The best order of 7 unequal line charges in a linear harmonic trap

7 classical particles move on the x axis: 2 of kind A (charge q = 2, trap energy x²), 3 of kind B (charge q = 4, trap energy 2x²) and 2 of kind C (charge q = 9, trap energy 4.5x²). A pair at distance r adds −qq′ ln r. Find the order in the ground state, and enclose its energy E₀.

Bounds, including the cost of other orders, are rounded outwards (lower ones down, upper ones up), and the closest rival's energy down and its slack up. Percentages come from the printed bounds.

Clusters first. Write each trap energy as kx²/2. The k total 34, so Lagrange's identity bounds the trap energy below by Σ_pairs kk′r²/68, and each pair can be minimized alone.
pair | number | energy | best r | minimum
AA | 1 | (1/17)r² − 4 ln r | 5.831 | −5.0527
AB | 6 | (2/17)r² − 8 ln r | 5.831 | −10.1054
AC | 4 | (9/34)r² − 18 ln r | 5.831 | −22.7372
BB | 3 | (4/17)r² − 16 ln r | 5.831 | −20.2109
BC | 6 | (9/17)r² − 36 ln r | 5.831 | −45.4745
CC | 1 | (81/68)r² − 81 ln r | 5.831 | −102.3176
So E₀ ≥ −592.44. The sum of a triple's three such pair energies has the minimum (certified as below) ABA −23.336 (×3), ACA −48.053 (×2), ABB −37.178 (×6), ACB −73.865 (×12), ACC −139.665 (×2), BBB −55.087 (×1), BCB −103.096 (×6), BCC −178.374 (×3). Each pair lies in 5 triples, and dividing the total by 5 gives E₀ ≥ −552.74. The 35 clusters of 4, divided by 10, give −523.41. The 21 clusters of 5, divided by 10, give −501.66.

In a fixed order each pair energy is convex in x′ − x, so it lies above its tangent at trial positions, a constant force qq′/r. The particles then decouple. With G the net force on one from the others, minimizing kx²/2 − Gx gives E ≥ E_trial − Σ (kx − G)²/(2k) for that whole order. Take ABBCCBA at −6.65, −5, −3.23, −0.84, 2.32, 4.92, 6.6. For each later particle, a row gives the distance, the pair energy and the force on that particle.
A₁ | 1.65, −4.0062, 4.848 | 3.42, −9.83712, 2.339 | 5.81, −31.67245, 3.098 | 8.97, −39.48994, 2.007 | 11.57, −19.58732, 0.691 | 13.25, −10.33599, 0.302
B₂ | 1.77, −9.13567, 9.04 | 4.16, −51.31854, 8.654 | 7.32, −71.66197, 4.918 | 9.92, −36.71285, 1.613 | 11.6, −19.60804, 0.69
B₃ | 2.39, −31.36656, 15.063 | 5.55, −61.69673, 6.486 | 8.15, −33.56829, 1.963 | 9.83, −18.28351, 0.814
C₄ | 3.16, −93.19633, 25.633 | 5.76, −63.03375, 6.25 | 7.44, −36.12368, 2.419
C₅ | 2.6, −34.39841, 13.846 | 4.28, −26.17115, 4.206
B₆ | 1.68, −4.15035, 4.762
particle | G | kx | slack
A₁ | −13.285 | −13.3 | 5.6×10⁻⁵
B₂ | −20.067 | −20 | 0.00056
B₃ | −12.947 | −12.92 | 9.1×10⁻⁵
C₄ | −7.487 | −7.56 | 0.00030
C₅ | 20.992 | 20.88 | 0.00070
B₆ | 19.601 | 19.68 | 0.00078
A₇ | 13.193 | 13.2 | 1.2×10⁻⁵
The rows' pair energies sum to −114.92902 − 188.43707 − 144.91509 − 192.35376 − 60.56956 − 4.15035, and the trap adds 234.45710. The minimum for ABBCCBA is therefore in [−470.9003, −470.8977].

trial for ABBCCBA | lower | upper | gap/(Σ_pairs qq′)
equal spacing 2.2 from −6.9, matched to the equilibrium | −509 | −456 | 11%
equilibrium rounded to 0.1 | −471.01 | −470.85 | 0.034%
equilibrium rounded to 0.01 | −470.9003 | −470.8977 | 0.00055%
equilibrium rounded to 0.001 | −470.898473 | −470.898451 | 4.7×10⁻⁶%
Here Σ_pairs qq′ = 469. Measured from the final upper bound, the cluster bounds leave 26%, 17%, 11% and 6.6%.

The closest rival, AABCCBB, taken at −6.68, −5.47, −4.02, −1.57, 1.58, 4.06, 6.01, has the unbalanced forces −0.03, 0.024, −0.093, 0.104, 0.013, 0.03, −0.037, so it can't go below its energy less its slack, −470.696 − 0.003 = −470.699. Certifying all 108 orders (up to reflection) at their equilibria, in interval arithmetic, took 0.2 s. The table has the lowest 14 and the highest two.
rank | order | spacings | E, at least
1 | ABBCCBA | 1.65, 1.77, 2.39, 3.16, 2.59, 1.68 | −470.898457
2 | AABCCBB | 1.21, 1.45, 2.46, 3.15, 2.48, 1.95 | −470.697
3 | ABACCBB | 1.64, 1.40, 2.03, 3.14, 2.48, 1.95 | −470.534
4 | ABCBCBA | 1.68, 2.57, 2.36, 2.36, 2.57, 1.68 | −470.494
5 | ABBCCAB | 1.65, 1.77, 2.39, 3.16, 2.14, 1.55 | −470.454
6 | ABCCBAB | 1.68, 2.59, 3.16, 2.38, 1.36, 1.49 | −470.357
7 | ABCCABB | 1.68, 2.59, 3.16, 1.98, 1.33, 1.90 | −470.261
8 | ABCACBB | 1.68, 2.57, 1.99, 1.97, 2.46, 1.94 | −470.232
9 | ABCBCAB | 1.68, 2.57, 2.35, 2.35, 2.12, 1.54 | −470.044
10 | AACCBBB | 1.26, 2.26, 3.19, 2.34, 1.69, 1.90 | −470.004
11 | BAACCBB | 1.48, 1.01, 2.01, 3.14, 2.48, 1.95 | −469.966
12 | AACBCBB | 1.26, 2.24, 2.39, 2.34, 2.46, 1.94 | −469.957
13 | BABCCAB | 1.49, 1.36, 2.38, 3.16, 2.14, 1.55 | −469.912
14 | BACCABB | 1.55, 2.14, 3.15, 1.98, 1.33, 1.90 | −469.82
107 | CBABABC | 2.46, 1.20, 1.16, 1.16, 1.20, 2.46 | −461.66
108 | CBAABBC | 2.46, 1.19, 0.84, 1.15, 1.55, 2.47 | −461.58
The first equilibrium's energy is at most −470.898456. So −470.898457 ≤ E₀ ≤ −470.898456, and the ground state is ABBCCBA. Any inequivalent order costs at least 0.20 more, about 0.043% of Σ_pairs qq′.